Order of two Bloch levels at k = (1, 0) in a centred rectangular lattice with plane group cm

A particle in the infinite continuum has H = −∇² + V, with

V = C₁ − 0.5 C₂
C₁ = cos x cos y
C₂ = sin 2y

The coordinates are the phases bᵢ·r of the conventional cell's reciprocal basis, so ∇² = ∂x² + 1.5∂y², with energies in units of ħ²b₁²/2m. Reciprocal vectors G = (h, j) have integer entries with h + j even, and |G|² = h² + 1.5j².

At Bloch vector k = (1, 0), sector A is even under (x, y) → (−x, y). Sector B is odd under (−x, y). Bound their lowest levels, E_A and E_B, and Δ = E_B − E_A.

Bounds are rounded outwards (lower ones down, upper ones up). Percentages, and bounds on Δ for this V, come from the printed numbers.

Term by term V ≥ −(1×1 + 0.5×1) = −1.5, and subdividing the cell proves V ≥ v = −1.3.

Sector A has symmetrized waves of kinetic energy 1, 1.5, 1.5, …, of which seven are needed.

function | kinetic energy t | mean square
f₁ = cos x | 1 | 1/2
f₂ = cos y | 1.5 | 1/2
f₃ = sin y | 1.5 | 1/2
f₄ = cos 2x cos y | 5.5 | 1/4
f₅ = cos x cos 2y | 7 | 1/4
f₆ = cos x sin 2y | 7 | 1/4
f₇ = sin 3y | 13.5 | 1/2

C₁f₁ = (1/2) f₂ + (1/2) f₄
C₂f₁ = f₆
Vf₁ = 0.5 f₂ + 0.5 f₄ − 0.5 f₆
C₁f₂ = (1/2) f₁ + (1/2) f₅
C₂f₂ = (1/2) f₃ + (1/2) f₇
Vf₂ = 0.5 f₁ − 0.25 f₃ + 0.5 f₅ − 0.25 f₇

So f₁ has energy θ = 1, and squared couplings (after normalization) w₂ = 0.5² = 0.25, w₄ = 0.5²/2 = 0.125 and w₆ = 0.5²/2 = 0.125. Orthogonal to f₁ and f₂, H ≥ t + v ≥ 1.5 − 1.3 = 0.2. So E = 0.13 is a lower bound if the Schur complement of H − E on f₁ and f₂ is nonnegative. Each other function lowers that by at most the product of its couplings over t + v − E, which leaves 1/2 × [[a, b], [b, c]], with
a = 0.87 − 0.125/4.07 − 0.125/5.57 ≥ 0.816
c = 1.37 − 0.0625/0.07 − 0.125/5.57 − 0.0625/12.07 ≥ 0.449
b = 0.5
As a > 0 and ac ≥ b², E_A ≥ 0.13. From above, f₁ + u f₂ has energy (1 + u + 1.5 u²)/(1 + u²), and u = −0.62 gives E_A ≤ 0.70.

Sector B starts at t = 1, 5.5, 5.5, …, of which eight are needed.

function | t | mean square
g₁ = sin x | 1 | 1/2
g₂ = sin 2x sin y | 5.5 | 1/4
g₃ = sin 2x cos y | 5.5 | 1/4
g₄ = sin x sin 2y | 7 | 1/4
g₅ = sin x cos 2y | 7 | 1/4
g₆ = sin 3x | 9 | 1/2
g₇ = sin 3x cos 2y | 15 | 1/4
g₈ = sin 2x sin 3y | 17.5 | 1/4

C₁g₁ = (1/2) g₃
C₂g₁ = g₄
Vg₁ = 0.5 g₃ − 0.5 g₄
C₁g₃ = (1/4) g₁ + (1/4) g₅ + (1/4) g₆ + (1/4) g₇
C₂g₃ = (1/2) g₂ + (1/2) g₈
Vg₃ = 0.25 g₁ − 0.25 g₂ + 0.25 g₅ + 0.25 g₆ + 0.25 g₇ − 0.25 g₈

Here θ = 1, and w₃ = 0.5²/2 = 0.125 and w₄ = 0.5²/2 = 0.125. Keeping g₁ and g₃, with E = 0.9458 below 5.5 − 1.3:
a = 0.0542 − 0.125/4.7542 ≥ 0.0279
c = 2.2771 − 0.03125/3.2542 − 0.03125/4.7542 − 0.0625/6.7542 − 0.03125/12.7542 − 0.03125/15.2542 ≥ 2.24717
b = 0.25
As a > 0 and ac ≥ b², E_B ≥ 0.9458. From above, g₁ + u g₃ has energy (1 + 0.5 u + 2.75 u²)/(1 + 0.5 u²), and u = −0.11 gives E_B ≤ 0.9724.

So far 0.2458 ≤ Δ ≤ 0.8424, which already puts A lower. Now let P project on a sector's n functions of least kinetic energy, listed above or not. Ritz's upper bound ignores the rest. Schur's lower bound keeps the couplings to them, but lowers V to −1.3 among them. Aronszajn's lowers W = V + 1.3 ≥ 0 to WP(PWP)⁻¹PW, and also bounds the second level, which Temple's inequality needs.

sector | n | Ritz (upper) | Schur | Aronszajn | Temple | (upper − best lower)/splitting | time
A | 1 | 1.00 | −0.06 | 0.10 | no bound | 274% | 4 ms
A | 3 | 0.670 | 0.612 | 0.616 | 0.303 | 16% | 4 ms
A | 7 | 0.6256 | 0.6232 | 0.6232 | 0.5912 | 0.73% | 4 ms
A | 16 | 0.623468 | 0.623450 | 0.623450 | 0.622960 | 0.0055% | 4 ms
A | 36 | 0.62345157 | 0.62345156 | 0.62345156 | 0.62345149 | 3.0×10⁻⁶% | 6 ms
B | 1 | 1.000 | 0.935 | 0.938 | 0.921 | 19% | 3 ms
B | 3 | 0.973 | 0.945 | 0.946 | 0.941 | 8.2% | 3 ms
B | 8 | 0.951410 | 0.951323 | 0.951324 | 0.951082 | 0.026% | 4 ms
B | 19 | 0.95132960 | 0.95132955 | 0.95132955 | 0.95132930 | 1.5×10⁻⁵% | 4 ms

Hence 0.32787798 ≤ Δ ≤ 0.32787804, and A is lower. Among all the levels at this k (uncertified), E_A is band 1 and E_B is band 2.

First-order perturbation theory gives Δ = 0, missing the splitting. Second order gives 1 − 0.25/0.5 − 0.125/4.5 − 0.125/6 ≈ 0.451389 for A, which is provably too low, by about 52% of |Δ|. For B it gives 1 − 0.125/4.5 − 0.125/6 ≈ 0.951389, which is provably too high, by about 0.018% of |Δ|.

By Hellmann–Feynman, ⟨C⟩ is a level's slope in that term's amplitude. Every term has mean 0 in f₁ and g₁. The means in the converged states are uncertified, and the last column is proved.

term | mean in state A | in state B | Δ without the term
C₁ | −0.50 | −0.06 | [−0.000001, 0.000001]
C₂ | 0.17 | 0.08 | [0.306, 0.307]